Weighted clusters for the spin-1/2 Heisenberg model on a bond-depleted triangular lattice, J = (0.4, 0.4, 1)

Spins 1/2 sit on an infinite triangular lattice with 1/4 of its bonds removed. Its 2D cell has four sites (A1, A2, B1, B2), and B1(0,−1) is B1 shifted by (0,−1) cells. Each cell's nine bonds form three symmetry classes:
class 1, J₁ = 0.4: A1–A2 (making dimers)
class 2, J₂ = 0.4: A1–B1, A1–B2, A2–B1, A2–B2 (making squares)
class 3, J₃ = 1: A1–B1(0,−1), A1–B2(−1,1), A2–B1(1,−1), A2–B2(0,1) (making squares)
H = Σ J Sᵢ·Sⱼ counts each bond once, with ħ = 1. Bound the ground-state energy per site, e.

Bounds are rounded outwards (lower ones down, upper ones up), and a tiny safety margin can shift even round values. Unless stated otherwise, gaps and percentages come from the printed numbers.

Let c₁, c₂, c₃ be the means of ⟨S·S⟩ over each class. Then e = 0.1 c₁ + 0.4 c₂ + c₃. Adding angular momenta shows c₁ + 2c₃ ≥ −5/4 on a three-arm star (A1, A2, B1(0,−1), B2(−1,1)) and c₂ + 2c₃ ≥ −5/4 on a three-arm star (A1, B1, B1(0,−1), B2(−1,1)). Multiplying by 0.1 and 0.4 and summing gives e ≥ −0.6250.

Any state bounds e from above. These repeat a unit along the given cell vectors, perhaps with commuting or disjoint gates on top, so that interval arithmetic can evaluate them on the infinite lattice.
optimized unit | repeated by | e ≤
four unentangled spins | (1,0) (0,1) | −0.325 + 10⁻⁶
four spins with 9 commuting gates exp(−iθSᶻSᶻ), one a bond, in local axes | (1,0) (0,1) | −0.4576
one 16-site cluster | (2,−2) (1,1) | −0.5102
one 16-site cluster joined by three 4-site gates | (2,−2) (1,1) | −0.5103

For Anderson's cluster bound, spread one cell's total couplings, 0.4 for c₁, 1.6 for c₂ and 4 for c₃, over the matching terms in a cluster, to make an operator W. Averaged over its symmetry copies, ⟨W⟩ = 4e in the ground state, so e ≥ λ/4 for its lowest eigenvalue λ. The weights can be tuned, and other terms added with weights that cancel over equivalent places, since neither changes that average. These are six of 50 clusters tried with tuned weights, each the best trade-off of bound and simplicity in its size range, except III, picked as a weaker contrast:
I, A1 with its five neighbours: A1, A2, B1, B2, B1(0,−1), B2(−1,1)
II, a class-2 bond with its six neighbours: A1, B1, A2, B2, B2(−1,1), A2(−1,1), A1(0,1), B1(0,−1)
III, a class-3 square with four of its ten neighbours: A1, B1(0,−1), A2(−1,0), B2(−1,1), A1(0,−1), A2(0,−1), A1(−1,1), A2(−1,1)
IV, B1 with its four neighbours and six further sites: B1, A1, A2, B2, A1(0,1), A2(−1,1), B2(−1,2), B2(0,1), B2(−1,1), B1(0,−1), B1(1,−1)
V, a class-2 bond with its six neighbours and five further sites: A1, B1, A2, B2, B2(−1,1), A2(−1,1), A1(0,1), B1(0,−1), A2(−1,0), B2(0,1), A1(−1,1), B2(−1,2), B1(−1,1)
VI, a class-3 square with its ten neighbours and two further sites: A1, B1(0,−1), A2(−1,0), B2(−1,1), A2, A1(−1,0), A1(0,−1), A2(0,−1), A1(−1,1), A2(−1,1), B2(0,−1), B1(−1,1), B1, B2, B1(−1,0), B2(−1,0)

The table has certified lower bounds on e, with the number of free weights in brackets. The gap is from a row's best bound to the best trial state's energy, relative to that energy's magnitude, 0.5103.
cluster | sites | bonds by class | equal weights | tuned weights | added pair terms | added four-site terms | gap | seconds
I | 6 | 1+4+2 | −0.6115 | −0.5563 (1) | none free | none free | 9.0% | <0.1
II | 8 | 1+5+4 | −0.6041 | −0.5461 (7) | −0.5433 (13) | −0.5422 (52) | 6.3% | 0.3
III | 8 | 2+4+4 | −0.5751 | none free | none free | none free | 13% | 0.1
IV | 11 | 1+6+8 | −0.5444 | −0.5367 (5) | −0.5320 (12) | −0.5315 (78) | 4.2% | 2
V | 13 | 2+9+9 | −0.5810 | −0.5323 (17) | −0.5299 (51) | not run | 3.8% | 15
VI | 16 | 4+16+8 | −0.6450 | −0.5334 (5) | −0.5279 (11) | not run | 3.4% | 27
On VI, tuned weights close 83% of the gap from −0.6450 and added pair terms 4.1%. The 6 sites of I beat the 8 of III by 0.0188.

Number the sites of IV from 1 to 11. Each row's terms share its weight evenly.
for | terms | equal weight | mean in a ground state of that W | tuned weight
c₁ | 2–3 | 0.4 | −0.006 | 0.4
c₂ | 1–2, 1–3 | 8/15 | −0.148 | 1.22
c₂ | 2–4, 3–4 | 8/15 | −0.207 | 0.26
c₂ | 5–8, 6–9 | 8/15 | −0.225 | 0.12
c₃ | 1–5, 1–6 | 1 | −0.451 | 2.08
c₃ | 2–9, 3–8 | 1 | −0.452 | 0.74
c₃ | 2–10, 3–11 | 1 | −0.488 | 0.74
c₃ | 5–7, 6–7 | 1 | −0.475 | 0.44
Equal weights let c₃ be −0.488 on 2–10 but −0.451 on the equivalent 1–5. Tuning gives these two terms the weights 0.37 and 1.0, and both means become −0.471 in a mixture of the tuned W's lowest states. For total Sᶻ = 1/2, 3/2, 5/2, 7/2, 9/2, W's lowest levels are −2.1467, −2.1467, −1.8320, −1.3744, −0.6521, and no other sector goes below the least of them. With these rounded weights, interval Cholesky factorization proves W ≥ −2.1467, so e ≥ −0.5367.

That optimum still tells apart operators that the lattice makes equivalent. Added terms equalize the sets (a), (b) and (c) in turn, each the best of up to four tried, using four of the seven further free weights.
set | added terms | mean just before its turn | weight
(a) | S·S on 1–10, 1–11 | 0.113 | −0.38
(a) | S·S on 4–8, 4–9 | 0.195 | 0.148
(a) | S·S on 7–8, 7–9 | 0.135 | 0.232
(b) | S·S on 1–8, 1–9 | 0.113 | −0.149
(b) | S·S on 4–10, 4–11 | 0.152 | 0.149
(c) | S·S on 2–7, 3–7 | −0.100 | 0.171
(c) | S·S on 5–11, 6–10 | −0.133 | −0.171
The eight earlier weights are now 0.4, 0.844, 0.554, 0.202, 1.621, 1.039, 1.037, 0.303. With this rounding, W ≥ −2.1291, so e ≥ −0.5323, a gain of 0.0044. With unrounded weights, the three steps bring 67.4%, 16.4% and 16.2% of the gain. The table's −0.5320 comes from a separate certificate, with all twelve free weights tuned to seven decimals.

The best lower bound is the table's entry for VI with added pair terms, whose certificate isn't printed. So −0.5279 ≤ e ≤ −0.5103, which is 0.1853 to 0.2029 below the unentangled state's −0.325. Diagonalizing 20 sites with periods (2,1) (1,−2) gives an uncertified −0.5310, which the lower bound rules out for the infinite lattice.
uncertified mean | optimum of cluster VI | best trial state | difference × coefficient in e
c₁ | −0.0158 | −0.0051 | 0.0011
c₂ | −0.1268 | −0.0513 | 0.0302
c₃ | −0.4756 | −0.4893 | −0.0137
The last column adds up to 0.0176, which is cluster VI's gap.

Retuning cluster V, without added terms, at other values of J₂ gives these bounds, beside its uncertified means:
J₂ | e ≥ | c₁ | c₂ | c₃
−0.2 | −0.5114 | −0.10 | 0.05 | −0.49
0 | −0.5055 | −0.11 | 0.00 | −0.49
0.2 | −0.5124 | −0.10 | −0.07 | −0.49
0.6 | −0.5714 | 0.13 | −0.25 | −0.43
0.8 | −0.6289 | 0.19 | −0.32 | −0.39
1.2 | −0.7692 | 0.22 | −0.38 | −0.34
Used as a trial state at another J₂, the original ground state has energy e + (c₂)(J₂ − 0.4), which can't be below that row's bound. Since e ≤ −0.5103, J₂ = 0.8 gives c₂ ≥ (−0.6289 + 0.5103)/0.4 ≥ −0.297 and J₂ = 0 gives c₂ ≤ (−0.5055 + 0.5103)/(−0.4) ≤ −0.012.